Frustrating spins 1/2 and 7/2 on a triangle with a dangling site on each vertex

Sites 1, 2, 3 have spin s = 7/2; sites 4, 5, 6 have spin s = 1/2. H = Σ J Sᵢ·Sⱼ over 6 bonds:
J = 4 on 1–3, 2–3
J = 3 on 1–4, 2–5, 3–6
J = x on 1–2
As x rises from 0, bound the first point x* at which the ground state's total spin changes.

Bounds are rounded outwards (lower ones down, upper ones up), and the intercepts and slopes of the states' lines are rounded up. Percentages come from the printed bounds.

Write H = A + xB. For x ≤ 0, Lieb–Mattis applies to the sublattices {1,2,6} and {3,4,5}, of spins 2×7/2 + 1/2 = 15/2 and 7/2 + 2×1/2 = 9/2, so S = 3. Let E be the lowest energy with S = 3, and F that of the other 12 sectors. Certified diagonalization (<0.1 s) gives, at x = 0:
S | multiplets | energy ≥ | slope ⟨B⟩ ≤
0 | 8 | −89.781 | −1.154
1 | 24 | −104.623 | 4.929
2 | 40 | −119.446 | 12.065
3 | 53 | −129.682 | 12.065
4 | 57 | −120.463 | 12.213
5 | 52 | −108.895 | 12.246
6 | 44 | −89.580 | 12.248
The 6 sectors left out have energy ≥ −65.891.

Split B into solvable pieces:
  S₁·S₂ ≥ −(7/2)×(7/2 + 1) = −15.75
So B ≥ −15.75. By Weyl, F ≥ −120.463 − 15.75x while E's state at x = 0 gives E ≤ −129.681 + 12.065x, so x* ≥ 9.218/27.815 ≥ 0.331.

E and F are concave, so they lie above their chords and below their states' lines ⟨A⟩ + x⟨B⟩. The spin holds while one of E's lines is under F's chords, and has changed once one of F's lines is under E's chords. A coarse scan first finds the spin changed at x = 3, so start there.
x = 3: E ≥ −95.41 with line −122.18 + 8.924x, and F ≥ −104.747 (S = 1) with line −97.145 − 2.533x.
  −129.681 + 12.065x minus F's chord is −9.218 at 0 and 11.261 at 3, so x* ≥ 3×9.218/20.479 ≥ 1.35.
  −97.145 − 2.533x minus E's chord is 32.537 at 0 and −9.334 at 3, so x* ≤ 3×32.537/41.871 ≤ 2.34.
x = 2: E ≥ −105.967 with line −128.821 + 11.428x, and F ≥ −105.462 (S = 2) with line −113.888 + 4.214x.
  [0, 2] is safe: at worst, at 2, −105.965 < −105.462.
  −128.821 + 11.428x minus F's chord is −0.503 at 2 and 10.21 at 3, so x* ≥ 2 + 1×0.503/10.713 ≥ 2.046.
  −113.888 + 4.214x minus E's chord is 0.507 at 2 and −5.836 at 3, so x* ≤ 2 + 1×0.507/6.343 ≤ 2.080.
x = 2.1: E ≥ −104.829 with line −128.624 + 11.332x, and F ≥ −105.045 (S = 2) with line −113.72 + 4.132x.
  −128.624 + 11.332x minus F's chord is −0.498 at 2 and 0.2182 at 2.1, so x* ≥ 2 + 0.1×0.498/0.7162 ≥ 2.0695.
  −113.72 + 4.132x minus E's chord is 0.511 at 2 and −0.2138 at 2.1, so x* ≤ 2 + 0.1×0.511/0.7248 ≤ 2.0706.

So 2.0695 ≤ x* ≤ 2.0706. The width is 0.053% of the lower end, and Weyl's bound reached 16% of that end. To first order in x, S = 0 would cross at (−89.781 + 129.682)/(12.065 + 1.154) ≈ 3.02. Classical spins start to cant near 2.00. Further diagonalization finds a ground state with S = 2 at x = 2.08; S = 1 at x = 3; S = 0 at x = 4.5; S = 1 at x = 6; S = 2 at x = 9 and 15; S = 3 at x = 30.